The order of the levels of the field of an exponential charge

In the continuum in three dimensions, H = −½∇² + V(r) in atomic units, with V(r) = −1/r + (1/r + 0.02)e^(−0.04r). A level's label starts with its number of radial nodes plus ℓ + 1. In what order do the lowest levels come, and how short a proof does each step have?

Bounds are rounded outwards (lower ones down, upper ones up), and each staircase's heights away from the curve that it bounds, sometimes with an extra margin. Gaps between levels come from the printed numbers.

At a fixed energy ε, w = √r times the radial function obeys w″ = Qw in the variable ln r, with Q = (ℓ + ½)² + 2r²(V − ε). By Sturm's theorem its zeros count the sector's levels below ε, and raising Q can only remove zeros. So a staircase above Q can prove that one level is below ε, and a staircase below Q that the next is above. The table lists consecutive levels from a validated integration, with the running number of states, not counting spin. It then gives the gap to the next level, between the middles of their intervals and relative to the lower one's binding energy, a separating ε, and the fewest steps found for the two staircases, with at most 60 each and round radii.

level | E between | states | gap | ε | steps
1s | −0.01633 and −0.01632 | 1 | 12% | −0.0153 | 7 + 3
2p | −0.01429 and −0.01428 | 4 | 11% | −0.0138 | 11 + 8
2s | −0.012776 and −0.012775 | 5 | 2.3% | – | none found
3d | −0.012488 and −0.012487 | 10 | 9.7% | −0.0119 | 8 + 10
3p | −0.011273 and −0.011272 | 13 | 3.4% | −0.01101 | 31 + 23
4f | −0.010893 and −0.010892 | 20 | 7.0% | −0.0107 | 19 + 20
3s | −0.010126 and −0.010125 | 21 | 2.1% | – | none found
4d | −0.009914 and −0.009913 | 26 | 4.4% | −0.0096 | 22 + 18
5g | −0.009476 and −0.009475 | 35 | – | – | –

Three of these pairs of staircases are written out below. On a step of height ±k², let a be k times its length in ln r. Then y = w′/w becomes k(y + k tanh a)/(k + y tanh a) for +k², and k(y − k tan a)/(k + y tan a) for −k². A finite first step starts w at y = k, and the last step adds a zero if it's entered with y < −k. A wall is an infinitely high step, which starts w at zero or ends the count. Each row gives the radius where a step ends, its height (proved in interval arithmetic), a, the new y and the zeros so far. The proof itself uses unrounded a and y.

For 2p < −0.0138, Q = 2.25 − 2r + 0.0276r² + (2r + 0.04r²)e^(−0.04r), and a staircase above Q must give at least one zero:
r | height | a | y | zeros
12 | 2.26 | – | 1.503 | 0
17 | 0.64 | 0.2786 | 1.139 | 0
21.5 | −0.69 | 0.1951 | 0.7671 | 0
25.5 | −1.97 | 0.2395 | 0.3745 | 0
30 | −3.03 | 0.2829 | −0.1238 | 0
43 | −3.99 | 0.7191 | −1.980 | 0
49 | −2.15 | 0.1915 | −3.068 | 0
56 | 2.09 | 0.1930 | −4.689 | 0
66 | 12.33 | 0.5769 | −9.381 | 0
91 | 62.28 | 2.535 | 9.132 | 1
∞ | wall | – | – | 1

For 2s > −0.0138, Q = 0.25 − 2r + 0.0276r² + (2r + 0.04r²)e^(−0.04r), and a staircase below Q must give at most one zero:
r | height | a | y | zeros
3.1 | 0.13 | – | 0.3606 | 0
6.5 | −0.26 | 0.3775 | 0.1237 | 0
9.7 | −0.84 | 0.3669 | −0.2173 | 0
13.5 | −1.74 | 0.4360 | −0.9011 | 0
18.5 | −3.12 | 0.5565 | −2.930 | 0
55 | −6.66 | 2.812 | −1.474 | 1
68 | −0.67 | 0.1737 | −2.364 | 1
∞ | 13.01 | – | k ≈ 3.607 | 1

For 3d < −0.0119, Q = 6.25 − 2r + 0.0238r² + (2r + 0.04r²)e^(−0.04r), and a staircase above Q must give at least one zero:
r | height | a | y | zeros
19 | 6.26 | – | 2.502 | 0
25.5 | 1.37 | 0.3444 | 1.692 | 0
31 | −1.5 | 0.2392 | 1.042 | 0
37 | −3.81 | 0.3454 | 0.2850 | 0
56 | −5.83 | 1.001 | −2.940 | 0
67 | 0.59 | 0.1378 | −5.954 | 0
86 | 25.28 | 1.255 | 267.0 | 1
∞ | wall | – | – | 1

For 3p > −0.0119, Q = 2.25 − 2r + 0.0238r² + (2r + 0.04r²)e^(−0.04r), and a staircase below Q must give at most one zero:
r | height | a | y | zeros
8.9 | 1 | – | 1.000 | 0
12.5 | −0.1 | 0.1074 | 0.7203 | 0
16 | −1.4 | 0.2921 | 0.3081 | 0
19.5 | −2.9 | 0.3369 | −0.2711 | 0
23 | −4.4 | 0.3463 | −1.078 | 0
28.5 | −6.8 | 0.5591 | −3.656 | 0
61 | −11.4 | 2.569 | −0.8724 | 1
71 | −7.6 | 0.4185 | −2.442 | 1
84 | 0.3 | 0.09209 | −4.051 | 1
∞ | 17.8 | – | k ≈ 4.219 | 1

For 4f < −0.0107, Q = 12.25 − 2r + 0.0214r² + (2r + 0.04r²)e^(−0.04r), and a staircase above Q must give at least one zero:
r | height | a | y | zeros
20 | 12.26 | – | 3.501 | 0
25.5 | 5.98 | 0.5941 | 2.725 | 0
29.5 | 2.94 | 0.2498 | 2.264 | 0
33 | 0.7 | 0.09380 | 1.869 | 0
36 | −1.17 | 0.09412 | 1.519 | 0
39 | −2.67 | 0.1308 | 1.162 | 0
42 | −4.02 | 0.1486 | 0.7933 | 0
45 | −5.19 | 0.1572 | 0.4096 | 0
49 | −6.14 | 0.2110 | −0.1170 | 0
59 | −6.96 | 0.4900 | −1.561 | 0
63 | −5.9 | 0.1593 | −2.176 | 0
67 | −4.18 | 0.1259 | −2.814 | 0
71 | −1.79 | 0.07758 | −3.488 | 0
75 | 1.3 | 0.06249 | −4.223 | 0
80 | 6.17 | 0.1603 | −5.245 | 0
87 | 14.92 | 0.3240 | −7.022 | 0
97 | 31.39 | 0.6096 | −12.48 | 0
125 | 102.53 | 2.568 | 11.34 | 1
∞ | wall | – | – | 1

For 3s > −0.0107, Q = 0.25 − 2r + 0.0214r² + (2r + 0.04r²)e^(−0.04r), and a staircase below Q must give at most two zeros:
r | height | a | y | zeros
1.6 | 0.2 | – | 0.4472 | 0
2.75 | 0.1 | 0.1713 | 0.4040 | 0
4.3 | −0.1 | 0.1414 | 0.3037 | 0
5.8 | −0.4 | 0.1893 | 0.1672 | 0
7.6 | −0.8 | 0.2418 | −0.05099 | 0
9.2 | −1.3 | 0.2178 | −0.3064 | 0
11 | −1.9 | 0.2463 | −0.6916 | 0
13 | −2.7 | 0.2745 | −1.310 | 0
15.5 | −3.8 | 0.3429 | −2.638 | 0
18.5 | −5.3 | 0.4073 | −7.182 | 0
30 | −11.6 | 1.646 | 1.310 | 1
35 | −14.2 | 0.5809 | −0.9477 | 1
40 | −16.5 | 0.5424 | −3.952 | 1
67 | −19.5 | 2.278 | 0.5947 | 2
74 | −16.2 | 0.4000 | −1.042 | 2
81 | −11.6 | 0.3078 | −2.354 | 2
89 | −4.8 | 0.2064 | −3.628 | 2
100 | 5.8 | 0.2807 | −5.050 | 2
135 | 25.2 | 1.507 | −5.676 | 2
∞ | 124.7 | – | k ≈ 11.17 | 2